A Bose mixture of 6 + 3 particles with masses 1 and 2

In the 3D continuum (ħ = 1), 6 bosons A of mass 1 and 3 bosons B of mass 2 attract through −g/r, with g = 1 for AA, 1 for BB and 4 for AB. Bound the lowest energy E at zero total momentum.

Final and intermediate bounds are rounded outwards (lower ones down, upper ones up). Gaps come from the printed bounds.

1. Sharing the kinetic energy. Give like pairs k = (pᵢ − pⱼ)/2, and unlike ones, with i in A, k = xpᵢ − ypⱼ, where x + y = 1. Each k is conjugate to its pair's separation, so if the kinetic energy is Σ ak², H is a sum of hydrogen atoms, each at least −g²/(4a). Let S and S′ be each species' sum of p², and ±Q its total momentum. Then Σ k² is (6S − Q²)/4 over AA, (3S′ − Q²)/4 over BB, and 3x²S + 6y²S′ + 2xyQ² over AB. Matching the kinetic energy fixes the three a. The best x below comes from a scan.
x = 1/2: (7/27)(6S − Q²)/4 + (1/27)(3S′ − Q²)/4 + (4/27)(3S/4 + 3S′/2 + Q²/2) = S/2 + S′/4,
so E ≥ −(15·1²/(7/27) + 3·1²/(1/27) + 18·4²/(4/27))/4 = −3645/7 ≥ −520.8.
x = 2/3: (1/6)(6S − Q²)/4 + (1/6)(3S′ − Q²)/4 + (3/16)(4S/3 + 2S′/3 + 4Q²/9) = S/2 + S′/4,
so E ≥ −(15·1²/(1/6) + 3·1²/(1/6) + 18·4²/(3/16))/4 = −411.
x = 3/4: (7/75)(6S − Q²)/4 + (17/75)(3S′ − Q²)/4 + (16/75)(27S/16 + 3S′/8 + 3Q²/8) = S/2 + S′/4,
so E ≥ −(15·1²/(7/75) + 3·1²/(17/75) + 18·4²/(16/75))/4 = −90675/238 ≥ −381.0.

2. Local energy. For ψ > 0, E is at least the least Hψ/ψ (Barta). Take a product of e^(−cr) over pairs, with c = μg and μ the reduced mass. Every 1/r cancels, each pair leaves −c²/(2μ), and each angle leaves −w cos θ, with w the product of the corner's two c over its mass. Maximize each triangle's three angles together. With unit vectors eᵢ along the opposite sides, taken round the triangle, Σ wᵢ cos θᵢ = w₁w₂w₃(Σ 1/wᵢ² − |Σ eᵢ/wᵢ|²)/2. Drop the square, unless one 1/w outweighs the other two: then the maximum is on a line, the two larger w less the smallest. Here c = 1/2 for AA, 1 for BB and 8/3 for AB, and the pairs leave −15·(1/4) − 3·(1/2) − 18·(16/3) = −405/4.
20 triangles AAA: w = 1/4, 1/4, 1/4 give at most 3·(1/4)/2 = 0.375
45 triangles AAB: w = 4/3, 4/3, 32/9 give at most ((32/9)·(4/3)/(4/3) + (32/9)·(4/3)/(4/3) + (4/3)·(4/3)/(32/9))/2 ≤ 3.806
18 triangles ABB: w = 64/9, 4/3, 4/3 give at most ((64/9)·(4/3)/(4/3) + (64/9)·(4/3)/(4/3) + (4/3)·(4/3)/(64/9))/2 ≤ 7.237
One triangle BBB: w = 1/2, 1/2, 1/2 give at most 3·(1/2)/2 = 0.75
So E ≥ −405/4 − 20·0.375 − 45·3.806 − 18·7.237 − 0.75 ≥ −411.1.

3. Product states. Any state bounds E from above, by −V²/(4T) after the best dilation, where V is its attraction and T its kinetic energy less the centre of mass's. N particles of mass m add N(1/m − 1/12)⟨p²⟩/2 to T. Clouds from e^(−ar) and e^(−br) have ⟨1/r₁₂⟩ = ab(a² + 3ab + b²)/(a + b)³, which is 5a/8 at a = b. For e^(−ar²/2) and e^(−br²/2) it's 2√(ab/(π(a + b))). T is 11/4 of an A's ⟨p²⟩ plus 5/8 of a B's.
With A in e^(−2r) and B in e^(−3r), T = (11/4)·4 + (5/8)·9 = 133/8 and V = 15·5·2/8 + 3·5·3/8 + 72·2·3·(2² + 3·2·3 + 3²)/5³ ≥ 131.51. So E ≤ −131.51²/(4·(133/8)) ≤ −260.0.
With A in e^(−r²/2) and B in e^(−r²), T = 1.5·(11/4 + (5/8)·2) = 6 and V = (2/√π)(15·√(1/2) + 3·√1 + 72·√(2/3)) ≥ 81.688. So E ≤ −81.688²/(4·6) ≤ −278.0.

Result: −381.0 ≤ E ≤ −278.0. Relative to the trial state's total binding, 278.0, the gaps are 87.3% (shared kinetic energy at x = 1/2), 47.8% (shared kinetic energy at x = 2/3), 37.1% (shared kinetic energy at x = 3/4) and 47.9% (local energy). Alone, each species' energy is at least −N²(N − 1)mg²/16 (Hall–Post), or −45/4 − 9/4 in all, so mixing gains at least 264.5.

Second case. 6 bosons A of mass 1 and 3 bosons B of mass 2 attract through −g/r, with g = 1 for AA, 3 for BB and 1 for AB.

1. Sharing the kinetic energy.
x = 1/2: (7/27)(6S − Q²)/4 + (1/27)(3S′ − Q²)/4 + (4/27)(3S/4 + 3S′/2 + Q²/2) = S/2 + S′/4,
so E ≥ −(15·1²/(7/27) + 3·3²/(1/27) + 18·1²/(4/27))/4 = −12717/56 ≥ −227.1.
x = 2/3: (1/6)(6S − Q²)/4 + (1/6)(3S′ − Q²)/4 + (3/16)(4S/3 + 2S′/3 + 4Q²/9) = S/2 + S′/4,
so E ≥ −(15·1²/(1/6) + 3·3²/(1/6) + 18·1²/(3/16))/4 = −87.
x = 0.7: (71/507)(6S − Q²)/4 + (97/507)(3S′ − Q²)/4 + (100/507)(1.47S + 0.54S′ + 0.42Q²) = S/2 + S′/4,
so E ≥ −(15·1²/(71/507) + 3·3²/(97/507) + 18·1²/(100/507))/4 ≥ −84.9.

2. Local energy. Here c = 1/2 for AA, 3 for BB and 2/3 for AB, and the pairs leave −15·(1/4) − 3·(9/2) − 18·(1/3) = −93/4.
20 triangles AAA: w = 1/4, 1/4, 1/4 give at most 3·(1/4)/2 = 0.375
45 triangles AAB: w = 1/3, 1/3, 2/9 give at most ((1/3)·(1/3)/(2/9) + (1/3)·(2/9)/(1/3) + (1/3)·(2/9)/(1/3))/2 ≤ 0.4723
18 triangles ABB: w = 4/9, 1, 1 give at most 1 + 1 − 4/9 ≤ 1.556
One triangle BBB: w = 9/2, 9/2, 9/2 give at most 3·(9/2)/2 = 6.75
So E ≥ −93/4 − 20·0.375 − 45·0.4723 − 18·1.556 − 6.75 ≥ −86.8.

3. Product states. T is 11/4 of an A's ⟨p²⟩ plus 5/8 of a B's.
With A in e^(−5r) and B in e^(−9r), T = (11/4)·25 + (5/8)·81 = 955/8 and V = 15·5·5/8 + 9·5·9/8 + 18·5·9·(5² + 3·5·9 + 9²)/14³ ≥ 168.64. So E ≤ −168.64²/(4·(955/8)) ≤ −59.5.
With A in e^(−r²/2) and B in e^(−3r²/2), T = 1.5·(11/4 + (5/8)·3) = 111/16 and V = (2/√π)(15·√(1/2) + 9·√(3/2) + 18·√(3/4)) ≥ 41.995. So E ≤ −41.995²/(4·(111/16)) ≤ −63.5.

Result: −84.9 ≤ E ≤ −63.5. Relative to the trial state's total binding, 63.5, the gaps are 258% (shared kinetic energy at x = 1/2), 37.0% (shared kinetic energy at x = 2/3), 33.7% (shared kinetic energy at x = 0.7) and 36.7% (local energy). Alone, each species' energy is at least −N²(N − 1)mg²/16 (Hall–Post), or −45/4 − 81/4 in all, so mixing gains at least 32.

Third case. 6 bosons A of mass 1 and 3 bosons B of mass 2 attract through −g/r, with g = 2 for AA, 3 for BB and 4 for AB.

1. Sharing the kinetic energy.
x = 1/2: (7/27)(6S − Q²)/4 + (1/27)(3S′ − Q²)/4 + (4/27)(3S/4 + 3S′/2 + Q²/2) = S/2 + S′/4,
so E ≥ −(15·2²/(7/27) + 3·3²/(1/27) + 18·4²/(4/27))/4 = −20331/28 ≥ −726.2.
x = 2/3: (1/6)(6S − Q²)/4 + (1/6)(3S′ − Q²)/4 + (3/16)(4S/3 + 2S′/3 + 4Q²/9) = S/2 + S′/4,
so E ≥ −(15·2²/(1/6) + 3·3²/(1/6) + 18·4²/(3/16))/4 = −514.5.
x = 0.7: (71/507)(6S − Q²)/4 + (97/507)(3S′ − Q²)/4 + (100/507)(1.47S + 0.54S′ + 0.42Q²) = S/2 + S′/4,
so E ≥ −(15·2²/(71/507) + 3·3²/(97/507) + 18·4²/(100/507))/4 ≥ −507.5.

2. Local energy. Here c = 1 for AA, 3 for BB and 8/3 for AB, and the pairs leave −15 − 3·(9/2) − 18·(16/3) = −249/2.
20 triangles AAA: w = 1, 1, 1 give at most 3·1/2 = 1.5
45 triangles AAB: w = 8/3, 8/3, 32/9 give at most ((32/9)·(8/3)/(8/3) + (32/9)·(8/3)/(8/3) + (8/3)·(8/3)/(32/9))/2 ≤ 4.556
18 triangles ABB: w = 64/9, 4, 4 give at most ((64/9)·4/4 + (64/9)·4/4 + 4·4/(64/9))/2 ≤ 8.237
One triangle BBB: w = 9/2, 9/2, 9/2 give at most 3·(9/2)/2 = 6.75
So E ≥ −249/2 − 20·1.5 − 45·4.556 − 18·8.237 − 6.75 ≥ −514.6.

3. Product states. T is 11/4 of an A's ⟨p²⟩ plus 5/8 of a B's.
With A in e^(−2r) and B in e^(−3r), T = (11/4)·4 + (5/8)·9 = 133/8 and V = 30·5·2/8 + 9·5·3/8 + 72·2·3·(2² + 3·2·3 + 3²)/5³ ≥ 161.51. So E ≤ −161.51²/(4·(133/8)) ≤ −392.2.
With A in e^(−r²/2) and B in e^(−r²), T = 1.5·(11/4 + (5/8)·2) = 6 and V = (2/√π)(30·√(1/2) + 9·√1 + 72·√(2/3)) ≥ 100.42. So E ≤ −100.42²/(4·6) ≤ −420.1.

Result: −507.5 ≤ E ≤ −420.1. Relative to the trial state's total binding, 420.1, the gaps are 72.9% (shared kinetic energy at x = 1/2), 22.5% (shared kinetic energy at x = 2/3), 20.8% (shared kinetic energy at x = 0.7) and 22.5% (local energy). Alone, each species' energy is at least −N²(N − 1)mg²/16 (Hall–Post), or −45 − 81/4 in all, so mixing gains at least 354.8.